Anticommutation bounds for the Kitaev model on a ring of 12 with one edge capped

With Pauli matrices X, Y, Z on 13 sites, H is the sum of
−XᵢXⱼ on i–j = 1–2, 3–4, 7–8, 9–10, 11–12
−2YᵢYⱼ on i–j = 1–13, 2–3, 5–6
−ZᵢZⱼ on i–j = 1–12, 2–13, 4–5, 6–7, 8–9, 10–11
Bound its lowest eigenvalue E₀.

Bounds are rounded outwards (lower ones down, upper ones up). Percentages come from the printed bounds.

The 14 terms alone give E₀ ≥ −11×1 − 3×2 = −17. If strings P anticommute in pairs, (Σ cP)² = Σ c². Split H into such groups, and add up their minima:
  −X₁X₂ − 2Y₁Y₁₃ − Z₁Z₁₂ ≥ −√6
  −X₃X₄ ≥ −1
  −X₇X₈ − Z₆Z₇ ≥ −√2
  −X₉X₁₀ − Z₈Z₉ ≥ −√2
  −X₁₁X₁₂ − Z₁₀Z₁₁ ≥ −√2
  −2Y₂Y₃ − Z₂Z₁₃ ≥ −√5
  −2Y₅Y₆ − Z₄Z₅ ≥ −√5
So E₀ ≥ −√6 − 1 − 3×√2 − 2×√5 ≥ −12.165.

Halving some terms between two groups does better:
  −0.5X₁X₂ − 2Y₁Y₁₃ − Z₁Z₁₂ ≥ −√5.25
  −0.5X₁X₂ − Y₂Y₃ − Z₂Z₁₃ ≥ −1.5
  −X₃X₄ − Y₂Y₃ ≥ −√2
  −X₇X₈ − Z₆Z₇ ≥ −√2
  −X₉X₁₀ − Z₈Z₉ ≥ −√2
  −X₁₁X₁₂ − Z₁₀Z₁₁ ≥ −√2
  −2Y₅Y₆ − Z₄Z₅ ≥ −√5
So E₀ ≥ −√5.25 − 1.5 − 4×√2 − √5 ≥ −11.685.

From above, take a stabilizer state with X₇X₈ = X₉X₁₀ = X₁₁X₁₂ = Y₁Y₁₃ = Y₂Y₃ = Y₅Y₆ = +1. The other 8 terms average 0, as each anticommutes with one of these (X₁X₂ with Y₁Y₁₃, X₃X₄ with Y₂Y₃, Z₁Z₁₂ with X₁₁X₁₂, Z₂Z₁₃ with Y₁Y₁₃, Z₄Z₅ with Y₅Y₆, Z₆Z₇ with X₇X₈, Z₈Z₉ with X₇X₈, Z₁₀Z₁₁ with X₉X₁₀). So E₀ ≤ −3×2 − 3×1 = −9.

A Lanczos vector on 8192 states certifies E₀ ≤ −10.66188. Relative to that upper bound, the groups are 9.6% off and the stabilizer state 16%. A moment bound minimizes ⟨H⟩ requiring only ⟨O†O⟩ ≥ 0, for O in the span of 1 and:
  the 39 single Paulis (14 moments after symmetry): no gain over −17
  the 14 terms, knowing only which anticommute (Lovász): E₀ ≥ −11.535, 8.2% off
  the terms, with their true products (88 moments): E₀ ≥ −11.535, 8.2% off
  + all strings on a site or bond (110 moments): E₀ ≥ −11.535, 8.2% off
  + products of touching terms (194 moments, 0.1 s): E₀ ≥ −10.812, 1.4% off
  + products of any two terms (743 moments, 0.5 s): E₀ ≥ −10.703, 0.39% off

Uncertified means of each type of term:
term | Lovász | last relaxation | a ground state
XX | 0.648 | 0.576 | 0.582
YY | 0.786 | 0.825 | 0.832
ZZ | 0.597 | 0.479 | 0.460